20 spin-polarized electrons on Haldane's sphere at 2l = 39 with V₁, V₃ and V₅ repulsion

N = 20 spin-polarized electrons share the 40 orbitals of one Landau level on a sphere, a finite shell with l = 39/2. That is the value 2l = (9/4) N − 6 of Jain's ν = 4/9 state. With n_m the number of pairs of angular momentum 2l − m (m odd), and Haldane's pseudopotentials V_m as coefficients,
H = n₁ + 0.4 n₃ + 0.1 n₅.
Bound the ground-state energy E.

Bounds are rounded outwards (lower ones down, upper ones up), and the certificate's constant down. Gaps come from the printed numbers, and the shares of the excess are rounded to sum to 100%.

The 20 numbers n_m ≥ 0 sum to 190. Spread evenly over the pair states they give 27.55, the mean energy of all 1.4×10¹¹ states. The occupations 0111100000000111111111100000000011111100 of the L_z orbitals give E ≤ 22.10. An unrestricted determinant (0.4 s) gives E ≤ 21.80. Gaps to the best upper bound are given as shares of the 5.75 gained below that mean.

Minimizing ⟨H⟩ over mean n_m, under conditions that every state obeys, bounds E from below. The rank-k density multipole has the square G_k = 20 + 2 Σ R_k(m) n_m ≥ 0, where the 6j symbol in R_k(m) = 40(−1)^m{39/2 39/2 39−m; 39/2 39/2 k} makes it a polynomial in x = (39 − m)(40 − m)/799.5 − 1: R₁ = x, R₂ = (1599 x² + 2 x − 533)/1064.
The G_k with k ≤ 2 leave the bound at the trivial 0.
With G₁, …, G₃ alone, the minimum 9.21 has n₅ ≈ 92.16, n₇ ≈ 4.42, n₂₁ ≈ 59.50 and n₂₃ ≈ 33.93, where R₃ ≈ −0.443, −0.402, 0.392, 0.274 and G₁ = G₂ = G₃ = 0. Dually, with rounded multipliers, every V_m ≥ 0.0892 + 0.2842 R₁ + 0.2954 R₂ + 0.1946 R₃, and Σ R_k n_m ≥ −10, so E ≥ 190·0.0892 − 10·0.7742 ≥ 9.20.
With G₁, …, G₄ alone, the minimum 16.57 has n₁ ≈ 9.28, n₅ ≈ 72.94, n₁₇ ≈ 69.32, n₁₉ ≈ 19.72 and n₃₉ ≈ 18.74, where R₄ ≈ −0.016, −0.282, −0.046, −0.245, 1.000 and G₁ = G₂ = G₃ = G₄ = 0. Dually, again with rounded multipliers, every V_m ≥ 0.1692 + 0.4657 R₁ + 0.5404 R₂ + 0.3987 R₃ + 0.1546 R₄, so E ≥ 190·0.1692 − 10·1.5594 ≥ 16.55.
With G₁, …, G₅ alone, the minimum 17.87 has n₁ ≈ 13.63, n₅ ≈ 42.43, n₇ ≈ 32.88, n₁₇ ≈ 62.29, n₁₉ ≈ 12.02 and n₃₁ ≈ 26.75, where R₅ ≈ −0.254, 0.099, 0.340, −0.314, −0.152, −0.020 and G₁ = G₂ = G₃ = G₄ = G₅ = 0.
With G₁, …, G₈ alone, the minimum 17.97 has n₁ ≈ 13.77, n₅ ≈ 42.01, n₇ ≈ 32.43, n₁₅ ≈ 18.46, n₁₇ ≈ 40.61, n₂₃ ≈ 20.82, n₂₅ ≈ 9.39 and n₃₉ ≈ 12.50, where R₈ ≈ −0.439, −0.046, −0.286, −0.130, −0.288, 0.313, 0.252, 1.000 and G₁ = G₂ = G₃ = G₄ = G₅ = G₇ = G₈ = 0.
Each row gives the bound, and the multipole that its minimum violates most, both from unrounded n_m.
conditions | E ≥ | gap | worst multipole | time
G_k, k ≤ 2 | 0.00 | 379% | G₃ = −169 | <1 ms
G_k, k ≤ 3 | 9.21 | 219% | G₄ = −107 | 1 ms
G_k, k ≤ 4 | 16.57 | 91% | G₁₁ = −63 | 2 ms
G_k, k ≤ 5 | 17.87 | 68% | G₈ = −76 | 2 ms
G_k, k ≤ 6 | 17.87 | 68% | G₈ = −76 | 3 ms
G_k, k ≤ 8 | 17.97 | 67% | G₉ = −54 | 4 ms
G_k, k ≤ 10 | 18.30 | 61% | G₁₇ = −31 | 6 ms
G_k, k ≤ 12 | 18.30 | 61% | G₁₇ = −31 | 6 ms
G_k, k ≤ 16 | 18.30 | 61% | G₁₇ = −36 | 10 ms
G_k, k ≤ 20 | 18.31 | 61% | G₂₁ = −13 | 20 ms
G_k, k ≤ 28 | 18.35 | 60% | G₃₃ = −6.9 | 80 ms
G_k, k ≤ 39 | 18.37 | 60% | all ≥ 0 | 0.1 s

A rounded certificate for the full linear program subtracts
0.23796 G₁ + 0.27047 G₂ + 0.20469 G₃ + 0.10176 G₄ + 0.02573 G₅ + 0.00215 G₇ + 0.00988 G₈ + 0.00977 G₉ + 0.00277 G₁₀ + 0.00064 G₁₇ + 0.00149 G₁₈ + 0.00313 G₁₉ + 0.00605 G₂₀ + 0.00635 G₂₁ + 0.00409 G₂₂ + 0.00311 G₃₃ + 0.00175 G₃₄
from H, leaving the constant −17.83580 and pair energies ≥ 0.19054. So E ≥ 190·0.19054 − 17.83580 ≥ 18.36. The best trial state's excess of 3.44 over that sits, by unrounded values, in G₃ (28%), G₂ (21%), G₄ (20%), G₁ (7%), G₅ (7%) and G₉ (4%), with the other 13% in smaller terms. The unrounded certificate, which isn't printed, proves the stronger 18.37.

For cubic O, O†O + OO† has no three-body part, so it constrains the n_m too. Its positivity for O = a†a†a† (T1: 54 blocks up to 7×7, 0.1 s) gives 19.36 (gap 42%). Adding O = a†a†a (T2: 58 blocks up to 20×20, 0.4 s) gives 20.01 (gap 31%). In all, 20.01 ≤ E ≤ 21.80, with the lower bound from the run with T2, whose own certificate isn't printed.

The mean n_m for m ≤ 19 at each optimum, and the structure factor from all the unrounded n_m (uncertified):
m | x | spread evenly | linear program | + T1, T2 | best trial
1 | 0.85 | 18.76 | 12.07 | 9.27 | 12.60
3 | 0.67 | 17.78 | 6.00 | 22.48 | 18.13
5 | 0.49 | 16.81 | 39.08 | 17.48 | 19.36
7 | 0.32 | 15.83 | 23.53 | 20.10 | 19.37
9 | 0.16 | 14.86 | 5.04 | 14.16 | 14.42
11 | 0.02 | 13.88 | 4.63 | 12.08 | 10.42
13 | −0.12 | 12.91 | 11.95 | 10.85 | 10.73
15 | −0.25 | 11.94 | 5.28 | 12.08 | 13.14
17 | −0.37 | 10.96 | 17.37 | 12.85 | 13.65
19 | −0.47 | 9.99 | 22.69 | 11.78 | 12.20
G_k/20 for k = 1, …, 12, linear program: 0, 0, 0, 0, 0, 3.98, 0, 0, 0, 0, 0.72, 1.94.
+ T1, T2: 0.00, 0.02, 0.05, 0.16, 0.59, 1.31, 0.86, 0.87, 1.01, 0.98, 0.71, 0.51.
Best trial: 0.05, 0.14, 0.24, 0.34, 0.43, 1.49, 0.57, 0.61, 0.63, 0.91, 0.60, 0.58.

Adding ⟨H⟩ ≤ 21.8 and extremizing each quantity proves that every ground state has 7.05 ≤ ⟨n₁⟩ ≤ 16.43, 7.47 ≤ ⟨n₃⟩ ≤ 30.36, 3.24 ≤ ⟨G₆⟩ ≤ 47.41 and G₁ ≤ 8.59. As L(L + 1) = 399.75 G₁, its angular momentum is L ≤ 58, out of a possible 200.